Two spin-½ fermions in a double well, in one dimension

Two spin-½ fermions (ħ = m = 1) move in the continuum on the whole line, in the potential v(x) = −4 exp(−(x + 1.25)²) − 5 exp(−(x − 1.25)²). They have the Gaussian repulsion w(r) = exp(−4r²). E is the lowest singlet, and E′ the lowest triplet.

Bounds, including those on v, orbital energies and Onsager's cost, are rounded outwards (lower ones down, upper ones up). Gaps come from the printed numbers.

Cutting the line at ±5 with Neumann conditions can only lower E, and v ≥ −0.001 outside. With one or two particles out there, their repulsion dropped and the rest bounded as below, the energy is at least −3.662 − 0.001 = −3.663 or −2 × 0.001 = −0.002. So a lower bound for |x| < 5 holds on the whole line, up to −3.663.

Inside the cuts, orbitals 1 to 7 have energies of at least −3.662, −2.842, −1.511, −0.676, 0.002, 0.169, 0.514. Dropping w gives E ≥ −2 × 3.662 = −7.324.

Onsager: w is positive definite, so the two particles with countercharges 0.1 and 1 at −1.25 and 1.25 have energy ≥ 0, self-terms included. In place of their repulsion, v gains 0.1w(|x + 1.25|) + w(|x − 1.25|), at a cost of ½(2 + 0.1² + 1²)w(0) + 0.1w(2.5) ≤ 1.506. The new levels inside the cuts give E ≥ −2 × 3.103 − 1.506 = −7.712, worse than dropping w.

A preliminary trial state gives E ≤ −6.89. Bazley's inequality w ≥ P[P(w + c)⁻¹P]⁻¹P − c holds for any projection P and shift c > 0. If P keeps the orbital products with energy under the cutoff −6.89 + c, all others stay at or above −6.89, and a finite matrix gives the bound. For the orbitals (1,1) alone, ⟨w⟩ ≈ 0.460 would become 1/0.7305 − 1 ≈ 0.369 at c = 1. The cutoff −5.89 keeps (1,1) and (1,2), where 1/(w + 1) ≈ [[0.730, −0.047], [−0.047, 0.978]]. From unrounded entries and orbital energies, H becomes [[−6.9495, 0.0655], [0.0655, −6.4774]], which gives −6.959. The best trial state's main configurations in the first eight orbitals have these uncertified weights.
orbitals | energy | in that matrix's lowest state | in the best trial state (hard-wall orbitals)
(1,1) | −2 × 3.662 = −7.324 | 0.9818 | 0.9635
(1,2) | −3.662 − 2.842 = −6.504 | 0.0182 | 0.0320
(1,4) | −3.662 − 0.676 = −4.338 | left out | 0.0011
(3,3) | −2 × 1.511 = −3.022 | left out | 0.0009
(1,5) | −3.662 + 0.002 = −3.660 | left out | 0.0007
(1,7) | −3.662 + 0.514 = −3.148 | left out | 0.0003
(2,2) | −2 × 2.842 = −5.684 | left out | 0.0003
all others | – | under 0.0005 | 0.0012

Rayleigh–Ritz with walls at ±5 gives upper bounds, and gaps are relative to w's effect, 0.427.
c | cutoff | Neumann states | lower | upper | gap | time
1 | −5.89 | 2 | −6.959 | −6.878 | 19% | 20 ms
3 | −3.89 | 6 | −6.913 | −6.882 | 7.3% | 20 ms
5 | −1.89 | 16 | −6.903 | −6.891 | 2.8% | 20 ms
10 | 3.11 | 60 | −6.8985 | −6.8956 | 0.68% | 30 ms
30 | 23.11 | 230 | −6.897551 | −6.897484 | 0.016% | 60 ms
At the fixed cutoff 3.11, c = 0.5 gives −6.9328, c = 5 gives −6.9012, c = 10 gives −6.8985 and c = 11 gives only the omitted states' 3.11 − 11 = −7.89. Altogether −6.897551 ≤ E ≤ −6.897484.

The same method encloses the other state.
state | bound without w (inside the cuts) | main orbitals and weight | lower | upper | minus E
lowest triplet | −6.504 | (1,2), over 99% | −6.4987230 | −6.4987179 | [0.3987610, 0.3988331]

Other repulsions give:
w | E | E′ − E
0.1 exp(−4r²) | [−7.27699, −7.27698] | [0.77460, 0.77462]
0.25 exp(−4r²) | [−7.20949, −7.20947] | [0.70772, 0.70776]
0.5 exp(−4r²) | [−7.10028, −7.10025] | [0.59954, 0.59958]
1.5 exp(−4r²) | [−6.72811, −6.72801] | [0.23116, 0.23128]